Frustrating spins 1/2 on a polyhedron of 2 triangles, 2 quadrilaterals, 4 pentagons and 1 hexagon

All 13 sites have spin s = 1/2. H = Σ J Sᵢ·Sⱼ over 20 bonds:
J = 1 on 1–12, 2–8, 3–6, 4–5, 5–7, 6–7, 7–8, 8–9, 8–13, 10–11, 11–13, 12–13
J = x on 1–2, 1–10, 2–3, 3–4, 4–9, 5–6, 9–10, 11–12
As x rises from 0, bound the first point x* at which the ground state's total spin changes.

Bounds are rounded outwards (lower ones down, upper ones up), and the intercepts and slopes of the states' lines are rounded up. Percentages come from the printed bounds.

Write H = A + xB. For x ≤ 0, Lieb–Mattis applies to the sublattices {1,2,3,4,7,9,10,13} and {5,6,8,11,12}, of spins 8×1/2 = 4 and 5×1/2 = 5/2, so S = 3/2. Let E be the lowest energy with S = 3/2, and F that of the other 6 sectors. Certified diagonalization (0.2 s) gives, at x = 0:
S | multiplets | energy ≥ | slope ⟨B⟩ ≤
1/2 | 429 | −4.976 | 0.595
3/2 | 572 | −5.187 | 0.978
5/2 | 429 | −4.080 | 1.493
7/2 | 208 | −2.930 | 1.869
9/2 | 65 | −1.580 | 1.973
The 2 sectors left out have energy ≥ 0.249.

Split B into solvable pieces, with S(…) summing spins:
  0.5 S₁·S(2,10) ≥ −0.5×(1/2)×(1 + 1) = −0.5; likewise S₃·S(2,4), S₄·S(3,9) and S₁₀·S(1,9)
  0.5 S₂·S(1,3) ≥ −0.5×(1/2)×(1 + 1) = −0.5; likewise S₉·S(4,10)
  S₅·S₆ ≥ −(1/2)×(1/2 + 1) = −0.75; likewise S₁₁·S₁₂
Pairs in several pieces get their full J: 2×0.5 = 1 on 1–2, 1–10 (and pairs equivalent by symmetry). So B ≥ −4×0.5 − 2×0.5 − 2×0.75 = −4.5. By Weyl, F ≥ −4.976 − 4.5x while E's state at x = 0 gives E ≤ −5.186 + 0.978x, so x* ≥ 0.21/5.478 ≥ 0.0383.

E and F are concave, so they lie above their chords and below their states' lines ⟨A⟩ + x⟨B⟩. The spin holds while one of E's lines is under F's chords, and has changed once one of F's lines is under E's chords. A coarse scan first finds the spin changed at x = 0.5, so start there.
x = 0.5: E ≥ −5.045 with line −4.732 − 0.624x, and F ≥ −5.095 (S = 1/2) with line −4.557 − 1.073x.
  −5.186 + 0.978x minus F's chord is −0.21 at 0 and 0.398 at 0.5, so x* ≥ 0.5×0.21/0.608 ≥ 0.17.
  −4.557 − 1.073x minus E's chord is 0.63 at 0 and −0.0485 at 0.5, so x* ≤ 0.5×0.63/0.6785 ≤ 0.47.
x = 0.3: E ≥ −5.002 with line −5.053 + 0.172x, and F ≥ −4.945 (S = 1/2) with line −4.796 − 0.49x.
  [0, 0.3] is safe: at worst, at 0.3, −5.001 < −4.945.
  −5.053 + 0.172x minus F's chord is −0.0564 at 0.3 and 0.128 at 0.5, so x* ≥ 0.3 + 0.2×0.0564/0.1844 ≥ 0.361.
  −4.557 − 1.073x minus E's chord is 0.1231 at 0.3 and −0.0485 at 0.5, so x* ≤ 0.3 + 0.2×0.1231/0.1716 ≤ 0.444.
x = 0.4: E ≥ −5.004 with line −4.92 − 0.207x, and F ≥ −5.005 (S = 1/2) with line −4.71 − 0.736x.
  −4.92 − 0.207x minus F's chord is −0.0371 at 0.3 and 0.0022 at 0.4, so x* ≥ 0.3 + 0.1×0.0371/0.0393 ≥ 0.3944.
  −4.71 − 0.736x minus E's chord is 0.0712 at 0.3 and −0.0004 at 0.4, so x* ≤ 0.3 + 0.1×0.0712/0.0716 ≤ 0.3995.
x = 0.397: E ≥ −5.0026 with line −4.9248 − 0.1958x, and F ≥ −5.0026 (S = 1/2) with line −4.7137 − 0.7275x.
  −4.9248 − 0.1958x minus F's chord is −0.03854 at 0.3 and 0.0000674 at 0.397, so x* ≥ 0.3 + 0.097×0.03854/0.0386074 ≥ 0.3968.
  −4.7137 − 0.7275x minus E's chord is 0.0000825 at 0.397 and −0.0007 at 0.4, so x* ≤ 0.397 + 0.003×0.0000825/0.0007825 ≤ 0.3974.

So 0.3968 ≤ x* ≤ 0.3974. The width is 0.15% of the lower end, and Weyl's bound reached 9.7% of that end. To first order in x, S = 1/2 would cross at (−4.976 + 5.187)/(0.978 − 0.595) ≈ 0.551. Classical spins start to cant near 0.128. Further diagonalization finds a ground state with S = 1/2 at x = 0.399, 0.5, 1, 1.5, 2, 3, 5 and 10.